Exactly solvable pieces for the SU(3) Heisenberg model on the frustrated bilayer triangular lattice, J = (1, 1, 1)

SU(3) spins, each with three colours, sit on the infinite frustrated bilayer triangular lattice. Its 2D cell has two sites (A1, A2), and A1(1,0) is A1 shifted by (1,0) cells. Each cell's 13 bonds form three symmetry classes:
class 1, J₁ = 1: A1–A1(1,0), A1–A1(0,1), A1–A1(1,−1), A2–A2(1,0), A2–A2(0,1), A2–A2(1,−1) (in a layer, making separate nets)
class 2, J₂ = 1: A1–A2 (rungs, making dimers)
class 3, J₃ = 1: A1–A2(1,0), A1–A2(−1,0), A1–A2(0,1), A1–A2(0,−1), A1–A2(1,−1), A1–A2(−1,1) (diagonals between the layers, making a connected net)
H = Σ J Pᵢⱼ counts each bond once, and Pᵢⱼ swaps two sites' colours. Bound the ground-state energy per site, e.

Decimal bounds are rounded outwards (lower ones down, upper ones up). Gaps and percentages come from the printed numbers.

Let pₖ be the mean of ⟨P⟩ over class k. The classes have 3, 1/2 and 3 bonds per site, so e = 3p₁ + (1/2)p₂ + 3p₃. An operator inequality on a small piece, averaged over its symmetry copies, constrains p₁, p₂ and p₃ in any state. Minimizing e under such constraints gives a lower bound. A piece's sites are numbered as listed. The sum C of all swaps within a set equals Σ (column − row) over the boxes of its Young diagram, which has at most three rows, and subsets' diagrams combine by the Littlewood–Richardson rule. Diagrams are given by row lengths, in the order of the C terms.

Single bonds allow −1 ≤ p₁, p₂, p₃ ≤ 1, so e ≥ −13/2, with the optimum p = (−1, −1, −1).

Stars.
(a) On the 13-arm star {A1, A2, A1(1,0), A1(−1,0), A1(0,1), A1(0,−1), A2(1,0), A2(−1,0), A2(0,1), A2(0,−1), A1(1,−1), A1(−1,1), A2(1,−1), A2(−1,1)}, the sum of the 13 swaps = C(1…14) − C(2…14) has minimum −2, at [7,6,1] [7,6] (C = 28, 30), [8,5,1] [8,5] (C = 31, 33), [9,4,1] [9,4] (C = 36, 38) and others, and next −1. Its six class-1, one class-2 and six class-3 bonds give 6p₁ + p₂ + 6p₃ ≥ −2, which the last optimum's −13 violates.
By (a), e = (1/2)(6p₁ + p₂ + 6p₃) ≥ −1, now at p = (−1/3, 0, 0).

Simplices.
(b) On the 5-site simplex {A1, A2, A1(1,0), A2(1,0), A2(0,1)}, P₁₂+P₁₃+P₁₄+P₁₅+P₂₃+P₂₄+P₂₅+P₃₄+P₃₅+P₄₅ = C(1…5) has minimum −2, at [2,2,1], and next 0, at [3,1,1]. Its bonds 1–3, 2–4, 2–5, 4–5 (class 1), 1–2, 3–4 (class 2) and 1–4, 1–5, 2–3, 3–5 (class 3) give 4p₁ + 2p₂ + 4p₃ ≥ −2, which the last optimum's −4/3 satisfies.
They gain nothing, as p = (−1/3, 0, 0) still satisfies all 6 inequalities kept for these pieces. The others aren't listed here.

Complete multipartite pieces.
(c) On the complete multipartite graph of 1 + 1 + 6 sites {A1, A1(1,0), A2, A1(0,1), A2(1,0), A2(0,1), A1(1,−1), A2(1,−1)}, the sum of the 13 swaps = C(1…8) − C(3…8) has minimum −3, at [3,3,2] [3,3] (C = 0, 3), [4,2,2] [4,2] (C = 2, 5) and [6,1,1] [6] (C = 12, 15), and next −2. Its five class-1, two class-2 and six class-3 bonds give 5p₁ + 2p₂ + 6p₃ ≥ −3, which the last optimum's −5/3 satisfies.
They gain nothing, as p = (−1/3, 0, 0) still satisfies all 36 inequalities kept for these pieces. The others aren't listed here.

Pieces with weighted inner bonds.
(d) On the 8-site piece {A1, A2, A1(1,0), A2(1,0), A1(0,1), A2(0,1), A1(1,−1), A2(1,−1)}, the sum of the 24 swaps = C(1…8) − C(5…8) + C(7,8) + C(5,6) has minimum −2, at [3,3,2] [2,2] [1,1] [1,1] (C = 0, 0, −1, −1), [3,3,2] [3,1] [2] [1,1] (C = 0, 2, 1, −1) and [4,2,2] [4] [2] [2] (C = 2, 6, 1, 1), up to swapping like groups of sites, and next 0. Its ten class-1, four class-2 and ten class-3 bonds give 10p₁ + 4p₂ + 10p₃ ≥ −2, which the last optimum's −10/3 violates.
The new optimum also rests on a piece of an earlier kind.
(e) On the twelve-arm star {A1, A1(1,0), A1(−1,0), A1(0,1), A1(0,−1), A2(1,0), A2(−1,0), A2(0,1), A2(0,−1), A1(1,−1), A1(−1,1), A2(1,−1), A2(−1,1)}, P₁₂+P₁₃+P₁₄+P₁₅+P₁₆+P₁₇+P₁₈+P₁₉+P₁,₁₀+P₁,₁₁+P₁,₁₂+P₁,₁₃ = C(1…13) − C(2…13) has minimum −2, at [6,6,1] [6,6] (C = 22, 24), [7,5,1] [7,5] (C = 24, 26), [8,4,1] [8,4] (C = 28, 30) and others, and next −1. Its six class-1 and six class-3 bonds give 6p₁ + 6p₃ ≥ −2, which the last optimum's −2 just meets.
By (e) and (d), e = (7/24)(6p₁ + 6p₃) + (1/8)(10p₁ + 4p₂ + 10p₃) ≥ −7/12 − 1/4 = −5/6, now at p = (−1/3, 1/3, 0).

Trial states give upper bounds.
A group of n sites, antisymmetrized in n colours, has P = −1 inside. Between groups of n and m sites with s colours in common, ⟨P⟩ = s/(nm).
Colour {A1, A2} with 1,2, {A1(0,1), A2(0,1)} with 2,3 and {A1(0,2), A2(0,2)} with 1,3, and repeat by (1,1) and (1,−2). Then p₁ = 1/4, p₂ = −1 and p₃ = 1/4, so e ≤ 1.
Colour {A1, A1(1,0), A2(1,0)} with 1,2,3 and {A2, A1(0,1), A2(0,1)} with 1,2,3, and repeat by (1,1) and (1,−2). Then p₁ = (2 × (−1) + 16 × 1/3)/18 = 5/27, p₂ = (2 × (−1) + 1/3)/3 = −5/9 and p₃ = (2 × (−1) + 16 × 1/3)/18 = 5/27, so e ≤ 5/6 < 0.8334.
Random colours have e = 13/6, and the second state gains 4/3 on that.

Each row keeps the pieces above it, except in the last column. Gaps run from the exact fractions above to the 5/6 of the second state, relative to that gain.
pieces added | inequalities kept for these pieces (the strongest for each left side) | e ≥ | gap | e ≥ from these and single bonds
single bonds | 6 | −6.5000 | 550% | −6.5000
stars | 13 | −1.0000 | 138% | −1.0000
simplices | 6 | −1.0000 | 138% | −2.5000
complete multipartite pieces | 36 | −1.0000 | 138% | −1.2917
pieces with weighted inner bonds | 786 | −0.8334 | 125% | −1.1516
The last column also rests on:
  6p₁ + 2p₂ + 5p₃ ≥ −3, from equal weights on the complete multipartite graph of 1 + 1 + 6 sites {A1, A2(1,0), A2, A1(1,0), A1(0,1), A2(0,1), A1(1,−1), A2(1,−1)}
  12p₁ + 12p₃ ≥ −4, from equal weights on the complete bipartite graph of 2 + 12 sites {A1, A2, A1(1,0), A1(−1,0), A1(0,1), A1(0,−1), A2(1,0), A2(−1,0), A2(0,1), A2(0,−1), A1(1,−1), A1(−1,1), A2(1,−1), A2(−1,1)}
  19p₁ + p₂ + 19p₃ ≥ −9, from weights 3 (1–4, 1–5, 1–6, 1–7, 2–4, 2–5, 2–6, 2–7, 3–4, 3–5, 3–6, 3–7) and 1 (1–2, 1–3, 2–3) on the 7-site piece {A1, A2, A1(1,0), A1(0,1), A2(0,1), A1(1,−1), A2(1,−1)}
  for simplices, e = (−p₂) + (3/4)(4p₁ + 2p₂ + 4p₃) ≥ −1 − 3/2 = −5/2
  for complete multipartite pieces, e = (1/8)(5p₁ + 2p₂ + 6p₃) + (1/8)(6p₁ + 2p₂ + 5p₃) + (13/96)(12p₁ + 12p₃) ≥ −3/8 − 3/8 − 13/24 = −31/24
  for pieces with weighted inner bonds, e = (7/66)(19p₁ + p₂ + 19p₃) + (13/132)(10p₁ + 4p₂ + 10p₃) ≥ −21/22 − 13/66 = −38/33
Of the inequalities kept in all rows together, 833 aren't printed above, as no bound in the table needs them.

So −0.8334 ≤ e ≤ 0.8334. The second state leaves slack 38/9 in (e) and 94/27 in (d). Multiplied by 7/24 and 1/8, that is 74% and 26% of the gap of 5/3.

With unweighted pieces alone, the bound depends on the number of colours as follows:
colours | inequalities that decide | e ≥
2 | −p₂ ≥ −1 (bond); 8p₁ + 2p₂ + 8p₃ ≥ 3 (complete multipartite graph of 1 + 1 + 1 + 1 + 3 sites) | 7/8
3 | 6p₁ + p₂ + 6p₃ ≥ −2 (13-arm star) | −1
4 | 6p₁ + p₂ + 6p₃ ≥ −3 (13-arm star) | −3/2
5 | 6p₁ + p₂ + 6p₃ ≥ −4 (13-arm star) | −2
6 | 6p₁ + p₂ + 6p₃ ≥ −5 (13-arm star) | −5/2
8 | 6p₁ + p₂ + 6p₃ ≥ −7 (13-arm star) | −7/2